Casimir bounds for spins 5/2 on a 6-site fragment of the triangular lattice

All 6 sites have spin s = 5/2. H = Σ J Sᵢ·Sⱼ over 7 bonds:
J = 1 on 1–2, 2–3, 3–4, 3–5, 4–5, 4–6, 5–6
Bound E₀, the lowest of its 46,656 energies, by splitting H into solvable pieces.

Bounds are rounded outwards (lower ones down, upper ones up). Gaps, the slack and its shares come from the printed numbers.

If H is a sum of pieces, E₀ is at least the sum of their lowest eigenvalues. S(A) sums the spins on the sites A, so S(A)² = Σ s(s+1) + 2Σ Sᵢ·Sⱼ. Two such spins of sizes a and b, coupled to c (written a ⊗ b → c), have S(A)·S(B) = [c(c+1) − a(a+1) − b(b+1)]/2. Images are under (4 5).

Minimizing each bond, E₀ ≥ −7×(5/2)×(5/2 + 1) = −61.25. That would need S₃·S(2,4,5) = −3×8.75 = −26.25, below its minimum −21.25.

A star is a site with some of its neighbours. A linear program shares the couplings among stars:
  0.5 S₄·S(3,5,6) ≥ −0.5×(5/2)×(15/2 + 1) = −10.625; likewise S₅·S(3,4,6)
  S₂·S(1,3) ≥ −(5/2)×(5 + 1) = −15
  0.5 S₄·S(3,6) ≥ −0.5×(5/2)×(5 + 1) = −7.5; likewise S₅·S(3,6)
Pairs in several pieces get their full J: 2×0.5 = 1 on 3–4, 4–5, 4–6 (and pairs equivalent by symmetry). So E₀ ≥ −2×10.625 − 15 − 2×7.5 = −51.25. No weights do better: ⟨Sᵢ·Sⱼ⟩ = −8.75 on 1–2; −6.25 on 2–3, 4–5; −7.5 on 3–4, 3–5, 4–6, 5–6 obeys all such inequalities at this energy. But it makes S(3,4,5)² = 26.25 + 2×(−2×7.5 − 6.25) = −16.25, below its minimum 0.75.

Adding triangles:
  S₂·S(1,3) ≥ −(5/2)×(5 + 1) = −15
  0.5 S(3,4,5)² ≥ 0.5×(1/2)×(3/2) = 0.375
  S₆·S(4,5) ≥ −(5/2)×(5 + 1) = −15
Subtract the squares' s(s+1) terms, 1.5×8.75 = 13.125. So E₀ ≥ −15 + 0.375 − 15 − 13.125 = −42.75. Bicliques such as S(3,6)·S(4,5) gain nothing.

S(A)², S(B)² and S(A)·S(B) commute, so mixed pieces are solvable too, bonded or not:
  S₂·S(1,3) ≥ −(5/2)×(5 + 1) = −15
  S₃·S(4,5) + 0.25 S(4,5)² is least at 5/2 ⊗ 5 → 5/2: (−15) + 0.25×30 = −7.5
  S₆·S(4,5) + 0.25 S(4,5)² is least at 5/2 ⊗ 5 → 5/2: (−15) + 0.25×30 = −7.5
Pairs in several pieces get their full J: 2×0.5 = 1 on 4–5. Subtract the squares' s(s+1) terms, 1×8.75 = 8.75. So E₀ ≥ −15 − 7.5 − 7.5 − 8.75 = −38.75.

Any state's mean energy bounds E₀ from above. A collinear state with 2, 4, 5 down frustrates 4–5 and gives −6×6.25 + 6.25 = −31.25. In a coupled state Sᵢ acts as gᵢS(A) (projection theorem), with g = 1 at first. Joining A to B adds the energy K times the product S(A)·S(B), where K = Σ J gᵢgⱼ over the bonds between them:
  Align S(1,3) to 5: g = 1/2.
  Align S(4,5) to 5: g = 1/2, inner bonds 1×6.25 = 6.25.
  S(4,5) with S₆, 5 ⊗ 5/2 → 5/2: product (8.75 − 30 − 8.75)/2 = −15, K = 2×1×(1/2) = 1, energy −15; g scales by (30 − 15)/8.75 = 12/7 and −5/7.
  S(1,3) with S(4,5,6), 5 ⊗ 5/2 → 5/2: product (8.75 − 30 − 8.75)/2 = −15, K = 2×1×(1/2)×(6/7) = 6/7, energy −90/7; g scales by (30 − 15)/8.75 = 12/7 and −5/7.
  S(1,3,4,5,6) with S₂, 5/2 ⊗ 5/2 → 0: product (0 − 8.75 − 8.75)/2 = −8.75, K = 2×1×(6/7) = 12/7, energy −15.
So E₀ ≤ 6.25 − 2×15 − 90/7 = −1025/28, with S = 0.

method | certified E₀ | relative gap to −37.468
7 bonds | ≥ −61.250 | 63%
+ 14 stars | ≥ −51.250 | 37%
+ 2 triangles | ≥ −42.750 | 14%
+ 1 biclique | ≥ −42.750 | 14%
3 pieces as above | ≥ −38.750 | 3.4%
SDP, ⟨O†O⟩ ≥ 0 for O linear in the spins (11 moments, <0.1 s) | ≥ −43.751 | 17%
SDP, O quadratic (87 moments, <0.1 s) | ≥ −37.511 | 0.11%
collinear | ≤ −31.250 | 17%
coupled | ≤ −36.607 | 2.3%
diagonalization (blocks ≤ 609, 0.3 s) | −37.469 to −37.468 | 0

Uncertified ⟨Sᵢ·Sⱼ⟩, averaged over images, in the ground state (coupled state in brackets): −8.01 (−7.50) on 1–2, −6.59 (−7.50) on 2–3, −7.10 (−6.43) on 3–4, 6.25 (6.25) on 4–5, −7.46 (−7.50) on 4–6. The last split's slack, −37.468 + 38.75 = 1.282, divides among its pieces by how far their means in that state (from unrounded correlations) exceed their minima:
piece | mean | minimum | share with images
S₃·S(4,5) + 0.25 S(4,5)² | −6.70 | −7.5 | 62%
S₂·S(1,3) | −14.606 | −15 | 31%
S₆·S(4,5) + 0.25 S(4,5)² | −7.412 | −7.5 | 7%

Diagonalization finds S = 0 for the ground state. It puts other total spins, led by 1, above −36.966, so at least 0.502 higher.